Two qubits with Heisenberg exchange, and two modes with longitudinal and transverse coupling

With Pauli matrices X, Y, Z and untruncated oscillators a and b, in units of a's quantum,
H = 0.25(Z₁ + Z₂) + X₁X₂ + Y₁Y₂ + Z₁Z₂ + a†a + 0.5b†b + 0.5(Z₁ + Z₂)(a + a†) + 0.6(X₁ − X₂)(b + b†).
Bound the ground energy E from below, by sums of squares and by constraints on the ground state's moments.

Bounds are rounded outwards (lower ones down, upper ones up). Gaps and percentages come from the printed numbers, unless stated otherwise.

H is real and commutes with Z₁Z₂(−1)^(b†b) and the relabelling (2 → 1, 1 → 2, b → −b). A Ritz state with up to 25 quanta gives E ≤ −4.29584, which is S ≈ 1.30 below the uncoupled level at −3.000. Dropping the squares A†A with A = 0.5(Z₁ + Z₂) + a and 0.5A†A with A = 1.2(X₁ − X₂) + b leaves −1.94 + 0.25(Z₁ + Z₂) + 2.44X₁X₂ + Y₁Y₂ + 0.5Z₁Z₂, so E ≥ −5.8800, a gap of 1.2 S.

Any other squares A†A may be dropped too, if what remains acts on the qubits alone. Letting A combine a, a†, b, b† and qubit operators of the same symmetry gives −4.5834, closing 82% of that gap. Further terms in A, the best pair first, with the runners-up in brackets:
Z₁Z₂b and Z₁Z₂b†: −4.4644, 89% closed (in their place, the pair with Y₁Y₂b would reach about −4.4669 and that with Y₁Y₂a −4.5077).
Y₁Y₂a and Y₁Y₂a†: −4.3891, 94% closed (in their place, the pair with Z₁Z₂a would reach about −4.3936 and that with X₁X₂a −4.4588).
(i(Y₁a − Y₂a)) and (i(Y₁a† − Y₂a†)): −4.3631, 96% closed (in their place, the pair with (X₁Z₂a − Z₁X₂a) would reach about −4.3631 and that with (X₁b − X₂b) −4.3891).

Pruned and rounded, such a certificate is H = R + Σ Qᵢⱼvᵢ†vⱼ, with Q positive semidefinite and given by its lower triangle:
v = (1, Z₁ + Z₂, i(X₁Y₂ + Y₁X₂), Y₁Y₂, a†, Y₁Y₂a, Y₁Y₂a†),
Q = [0.027; 0.066, 0.312; 0.059, 0.336, 0.376; 0.026, 0.066, 0.059, 0.027; 0.027, 0.093, 0.093, 0.027, 0.033; −0.054, 0.194, 0.306, −0.054, 0, 0.87; 0.027, 0.093, 0.093, 0.027, 0.032, 0, 0.033].
v = (X₁ − X₂, i(Y₁Z₂ − Z₁Y₂), b, b†, i(Y₁a − Y₂a), Z₁Z₂b, Z₁Z₂b†),
Q = [0.404; −0.238, 0.404; 0.251, −0.049, 0.221; 0.049, −0.049, 0, 0.029; −0.004, 0.004, 0, 0, 0.032; −0.049, 0.251, 0.028, 0, 0, 0.221; −0.049, 0.049, 0, −0.028, 0, 0, 0.029].
Expanding reproduces H's terms with oscillators, here up to adjoints and relabelling:
Z₁a: 0.093 + 0.306 + 0.093 + 0.004 + 0.004 = 0.5
X₁b: 0.251 + 0.049 + 0.251 + 0.049 = 0.6
a†a: 0.033 + 0.87 + 0.033 + 2·0.032 = 1
b†b: 0.221 + 0.029 + 0.221 + 0.029 = 0.5
a: 0.027 − 0.054 + 0.027 = 0
iX₁Y₂a: −0.194 + 0.093 + 0.093 + 0.004 + 0.004 = 0
Y₁Y₂a: −0.054 + 0.027 + 0.027 = 0
iY₁Z₂b: 0.049 − 0.049 + 0.049 − 0.049 = 0
Y₁Y₂a†a: 2·0.032 − 2·0.032 = 0
Z₁Z₂b†b: 2·0.028 − 2·0.028 = 0
What remains is R = −3.17 + 1.272(X₁X₂ − Z₁Z₂) + 1.276Y₁Y₂, whose lowest eigenvalue gives E ≥ −4.446. This short version closes 91% of the first gap.

Allowing every A that is linear in the oscillators is the same as minimizing ⟨H⟩ over moments of degree 2 with all ⟨A†A⟩ ≥ 0, and gives −4.3605. An eigenstate also has ⟨[H, O]⟩ = 0, which that optimum violates. Of the most violated cases, these four gain most, with shares from unrounded bounds:
[H, X₁b] = −0.6 + 0.6X₁X₂ − 0.5X₁b + 0.5iY₁b + 2i(Y₁Z₂b − Z₁Y₂b) + i(Y₁ab + Y₁a†b) has the mean 0.23. Imposed alone, it closes 66% of what is left.
[H, iY₁Z₂b] = −0.6(Y₁Y₂ + Z₁Z₂) + 2(X₁b − X₂b) + 0.5X₁Z₂b − 0.5iY₁Z₂b + X₁Z₂ab + X₁Z₂a†b − 1.2(Y₁Y₂b² + Y₁Y₂b†b + Z₁Z₂b² + Z₁Z₂b†b) has the mean 0.23. Imposed alone, it closes under 1% of what is left.
[H, X₁Z₂b] = −0.6Z₂ + 0.6iX₁Y₂ + 2i(Y₁b − Y₂b) − 0.5X₁Z₂b + 0.5iY₁Z₂b + i(Y₁Z₂ab + Y₁Z₂a†b) + 1.2i(X₁Y₂b² + X₁Y₂b†b) has the mean −0.019. Imposed alone, it closes under 1% of what is left.
[H, Z₁a] = −0.5 − 0.5Z₁Z₂ − Z₁a + 2i(X₁Y₂a − Y₁X₂a) − 1.2i(Y₁ab + Y₁b†a) has the mean 0.0031. Imposed alone, it closes under 1% of what is left.
A ground state has ⟨O†[H, O]⟩ ≥ 0 as well, since O cannot lower its energy. The cases that limit the fourth moments are
O = a²: ⟨Z₁a†²a + Z₂a†²a + 2a†²a²⟩ ≤ 0.
O = ab: ⟨0.6(X₁a†b†a − X₂a†b†a) + 0.5(Z₁a†b†b + Z₂a†b†b) + 1.5a†b†ab⟩ ≤ 0.
O = b²: ⟨1.2(X₁b†²b − X₂b†²b) + b†²b²⟩ ≤ 0.

In the table O runs over the products whose commutator fits the degree, and ⟨Oᵢ†[H, Oⱼ]⟩ is a positive matrix. A row keeps the bound from a subset of its constraints if that came out higher.
constraints | moments | lower bound | gap/S | time
degree 2: squares | 44 | −4.3605 | 0.050 | 20 ms
and [H, O] | 44 | −4.3090 | 0.010 | 20 ms
and O†[H, O] | 44 | −4.3089 | 0.010 | 40 ms
degree 4: squares alone | 189 | −4.3605 | 0.050 | 0.2 s
and O†[H, O] for O = a², ab, b² | 189 | −4.3089 | 0.010 | 0.1 s
and [H, O] | 189 | −4.2984 | 0.0020 | 0.2 s
and O†[H, O] | 189 | −4.2984* | 0.0020 | 0.5 s
*Proved, but the solver was too inaccurate to tell whether these constraints give more.
Squares of degree 4 alone gain nothing, as their quartic terms cannot cancel. The solver's residuals are bounded with the ground state's ‖aᵏψ‖ ≤ 1 and ‖bᵏψ‖ ≤ 2.4ᵏ, which follow from taking those powers for O. Maximizing ⟨H⟩ under the last row's constraints gives E ≤ −4.2874 with no trial state.

With ⟨H⟩ held below the Ritz bound, the sixth row encloses these moments of the equal mixture of ground states:
moment | first row's optimum (uncertified) | proved
⟨Z₁⟩ | −0.046 | [−0.052, −0.049]
⟨X₁X₂⟩ | −0.988 | [−0.987, −0.985]
⟨Y₁Y₂⟩ | −0.381 | [−0.37, −0.35]
⟨Z₁Z₂⟩ | −0.369 | [−0.35, −0.33]
⟨Z₁a⟩ | −0.041 | [−0.045, −0.043]
⟨X₁b⟩ | −2.038 | [−2.09, −2.04]
⟨a²⟩ | 0.041 | [0.043, 0.045]
⟨a†a⟩ | 0.008 | [0.009, 0.013]
⟨b†b⟩ | 4.731 | [4.80, 4.99]